Quantum Max Cut on a 4-regular graph with 8 vertices and 16 edges, with weights

On 8 qubits, hᵢⱼ = (1 − SWAPᵢⱼ)/2 projects on a singlet. Bound the top eigenvalue λ of Σ w hᵢⱼ over the 16 edges:
w = 3 on 1–4, 5–6
w = 2 on 1–2, 1–3, 1–6, 2–3, 2–5, 2–8, 3–4, 3–7, 4–5, 4–7, 5–8, 6–7, 6–8, 7–8

Bounds are rounded outwards (lower ones down, upper ones up). Percentages come from the printed bounds, and the share of λ that the matching achieves is rounded down.

Any state's score bounds λ from below. A maximum cut, {1,3,5,7,8} | {2,4,6}, misses 1–3, 3–7, 5–8, 7–8, and scores 26/2 as a product state. Singlets on the matching 1–4, 2–3, 5–6, 7–8 leave 1/4 on the other edges, and score 10 + 24/4 = 16.

From above, a star of d edges has Σh ≤ (d+1)/2, so the positive parts of 2⟨h⟩ − 1 form a fractional matching. Its dual, yᵢ + yⱼ ≥ w with y = 2 on {4,5} and 1 on {1,2,3,6,7,8}, gives λ ≤ (34 + 10)/2 = 22.

Squares of Hermitian operators are nonnegative, and expand by h² = h and {hᵢⱼ, hᵢₖ} = (hᵢⱼ + hᵢₖ − hⱼₖ)/2. Images are under the 4 symmetries generated by (1 5)(3 8)(4 6) and (1 4)(2 7)(5 6).
  (8 − 3(h₁₂ + h₁₃ + h₁₆) − 5h₁₄)² = 64 − 22.5(h₁₂ + h₁₃ + h₁₆) − 32.5h₁₄ − 4.5(h₂₃ + h₂₆ + h₃₆) − 7.5(h₂₄ + h₃₄ + h₄₆), weight 4, 4 images
  (7 − 2(h₁₂ + h₂₅) − 4(h₂₃ + h₂₈))² = 49 − 14(h₁₂ + h₂₅) − 24(h₂₃ + h₂₈) − 4(h₁₃ + h₁₈ + h₃₅ + h₅₈) − 2h₁₅ − 8h₃₈, weight 5, 2 images
  (2 − (h₁₃ + h₂₃ + h₃₄ + h₃₇))² = 4 − 1.5(h₁₃ + h₂₃ + h₃₄ + h₃₇) − 0.5(h₁₂ + h₁₄ + h₁₇ + h₂₄ + h₂₇ + h₄₇), weight 20, 2 images
  (3 − 2(h₁₂ + h₁₃ + h₂₃))² = 9 − 6(h₁₂ + h₁₃ + h₂₃), weight 2, 4 images
The weighted sum is ≥ 0, with constant 4×4×64 + 2×5×49 + 2×20×4 + 4×2×9 = 1746. Dropping non-edges, each coefficient of −h should reach 91w:
  1–2, 2–5, 4–7, 6–7: 4×22.5 + 5×14 + 20×0.5 + 2×6 = 182
  1–3, 3–4, 5–8, 6–8: 4×22.5 + 4×7.5 + 5×4 + 20×1.5 + 2×6 = 182
  1–4, 5–6: 2×4×32.5 + 20×0.5 = 270, short by 3 each
  1–6, 4–5: 2×4×22.5 = 180, short by 2 each
  2–3, 2–8, 3–7, 7–8: 4×4.5 + 5×24 + 20×1.5 + 2×6 = 180, short by 2 each
Since h ≤ 1, λ ≤ (1746 + 18)/91 < 19.3847.

Diagonalization certifies 18.21479 ≤ λ ≤ 18.21480. Measured from the lower end, the stars are 21% off and these squares 6.4%. At level k of a hierarchy, a semidefinite program finds the best sum of squares of degree-k polynomials in Paulis or swaps:
  Pauli level 1 (10 moments): λ ≤ 24.5333, 35% off
  swap level 1 (73 moments): λ ≤ 18.3315, 0.64% off
  Pauli level 2 (73 moments): λ ≤ 18.2395, 0.14% off
  swap level 1 plus products of two edges (198 moments, 0.3 s): λ ≤ 18.21480, <0.001% off

Uncertified ⟨h⟩ at swap level 1 (in brackets, the top eigenstate), for one edge of each symmetry class: 0.40 (0.38) on 1–2, 0.30 (0.28) on 1–3, 0.81 (0.82) on 1–4, 0.60 (0.61) on 1–6, 0.68 (0.70) on 2–3. The relaxation puts 7.525 on the 21 pairs within {1…7}, where a total spin ≥ 1/2 allows (7 − 1)(7 + 3)/8 = 7.5. That constraint with its symmetry images gives 18.3183, closing 11% of the gap.

Total spin 4 scores 0. For each lower total spin S, the top eigenvalue, and its bound from swap level 1 with ⟨hS²⟩ = S(S+1)⟨h⟩ imposed:
  S = 3, irrep [7,1], dimension 8 − 1 = 7: x/2 ≈ 7.562, where x² − 22x + 104 = 0; bound 7.562
  S = 2, irrep [6,2], dimension 28 − 8 = 20: 12.939; bound 13.070
  S = 1, irrep [5,3], dimension 56 − 28 = 28: 16.452; bound 16.684
  S = 0, irrep [4,4], dimension 70 − 56 = 14: 18.215; bound 18.289
Only S = 0 has a bound reaching λ.

By the printed squares alone, the matching achieves 16/19.3847 ≥ 82.5% of λ.